The order of the low levels of Li₂H⁵⁺ (line with spacings R and 3R/2, R = 1 bohr)

Two electrons move in the continuum around fixed nuclei: H, Li(1) and Li(2) lie on a line in that order, with spacings R and 3R/2, where R = 1. In atomic units Ĥ = h₁ + h₂ + 1/r₁₂, with h = −∇²/2 − 1/r_H − 3/r_Li(1) − 3/r_Li(2). Energies omit the nuclear repulsion, 3/1 + 9/1.5 + 3/2.5 = 10.2. The point group is C∞v, of whose rotations about the z axis only multiples of 45° are used to sort the states. Levels are numbered 1¹Σ⁺, 2¹Σ⁺, … in each sector. How much of their order can be proved?

Bounds are rounded outwards (lower ones down, upper ones up). Gaps come from the printed numbers.

The states of h below −1.25 are counted by the eigenvalues above 1 of its Birman–Schwinger kernel. Expanding that in 1950 Sturmians, with a bound on the rest, shows that eigenvalue number 28 is at most 0.974, so there are only 27: 9×σ + 5×π + 3×δ + φ. Gaussian orbitals |i⟩ approximate those, and 3×π + 5×σ + δ more allow for correlation. Bounds on their residuals prove h ≥ Σ eᵢ|i⟩⟨i| − 1.25(1 − P), where P projects on all 40. These are the main ones used below, with their radius about the centre of charge, their mean inverse distance from each kind of centre (which shows where they sit) and their e:

orbital | √⟨r²⟩ | ⟨1/r_H⟩ | ⟨1/r_Li(1)⟩ | ⟨1/r_Li(2)⟩ | e
1σ | 0.781 | 0.90 | 2.65 | 0.98 | −7.595
2σ | 1.08 | 0.53 | 1.10 | 2.70 | −6.792
3σ | 1.50 | 1.41 | 1.05 | 0.69 | −3.696
1π | 1.34 | 0.60 | 0.90 | 0.74 | −3.579
4σ | 1.6 | 0.60 | 1.03 | 0.77 | −3.110

Without repulsion a configuration has its bare energy, the sum of its e. A state with an electron outside P is only known to lie above −7.595 − 1.25 = −8.845, a ceiling on every bound from these orbitals. Bazley's projection restores part of the repulsion: by Cauchy–Schwarz, 1/r₁₂ is at least the operator that is (Q r₁₂ Q)⁻¹ on a set Q of configurations and 0 elsewhere, so that replacement lowers every level. Here Q holds all 1600 products, and the true Ĥ in the same space gives upper bounds (19 s). Each gap is relative to the level's distance below the one-electron ion at −7.591.

level | leading configuration (uncertified) | its bare energy | lower | upper | gap
1¹Σ⁺ | (1σ)² 70% | −7.595 − 7.595 = −15.190 | −14.018 | −13.977 | 0.64%
1³Σ⁺ | 1σ 2σ over 99% | −7.595 − 6.792 = −14.387 | −13.714 | −13.703 | 0.18%
2¹Σ⁺ | 1σ 2σ 67% | −7.595 − 6.792 = −14.387 | −13.101 | −12.968 | 2.5%
3¹Σ⁺ | (2σ)² 88% | −6.792 − 6.792 = −13.584 | −12.113 | −11.975 | 3.1%
2³Σ⁺ | 1σ 3σ 94% | −7.595 − 3.696 = −11.291 | −10.534 | −10.516 | 0.62%
1³Π | 1σ 1π 97% | −7.595 − 3.579 = −11.174 | −10.442 | −10.427 | 0.53%
4¹Σ⁺ | 1σ 3σ 87% | −7.595 − 3.696 = −11.291 | −10.409 | −10.361 | 1.7%
1¹Π | 1σ 1π 95% | −7.595 − 3.579 = −11.174 | −10.358 | −10.327 | 1.1%
3³Σ⁺ | 1σ 4σ 91% | −7.595 − 3.110 = −10.705 | −10.041 | −10.024 | 0.70%
5¹Σ⁺ | 1σ 4σ 70% | −7.595 − 3.110 = −10.705 | −9.965 | −9.925 | 1.7%
4³Σ⁺ | 2σ 3σ 87% | −6.792 − 3.696 = −10.488 | −9.890 | −9.875 | 0.66%

The same calculation puts every other level at −9.836 or above, so exactly 5·1 + 1·2 + 4·3 + 1·6 = 25 states lie lower, counting each level's spin and spatial degeneracy. The proved order is 1¹Σ⁺ < 1³Σ⁺ < 2¹Σ⁺ < 3¹Σ⁺ < 2³Σ⁺ < 1³Π < 4¹Σ⁺ < 1¹Π < 3³Σ⁺ < 5¹Σ⁺ < 4³Σ⁺. Repulsion puts 1³Π below 4¹Σ⁺, although 1σ 1π starts 0.117 above 1σ 3σ.

Separate Temple–Lehmann bounds with correlated Gaussians narrow 1¹Σ⁺ to [−13.980018, −13.979850], 1³Σ⁺ to [−13.7039263, −13.7039046] and 1³Π to [−10.43035, −10.42877].

Where one configuration makes up at least half of both a triplet and a singlet of the same symmetry, the best of these enclosures test Hund's rule. The means are those of the pure configuration in each spin:

configuration | levels | ⟨r₁₂⟩ | ⟨1/r₁₂⟩ | singlet − triplet | lower level
1σ 2σ | 1³Σ⁺, 2¹Σ⁺ | 1.59, 1.13 | 0.687, 1.33 | [0.6029046, 0.7359263] | triplet
1σ 3σ | 2³Σ⁺, 4¹Σ⁺ | 1.45, 1.35 | 0.825, 1.04 | [0.107, 0.173] | triplet
1σ 1π | 1³Π, 1¹Π | 1.50, 1.38 | 0.783, 0.936 | [0.07077, 0.10335] | triplet
1σ 4σ | 3³Σ⁺, 5¹Σ⁺ | 1.65, 1.61 | 0.712, 0.897 | [0.059, 0.116] | triplet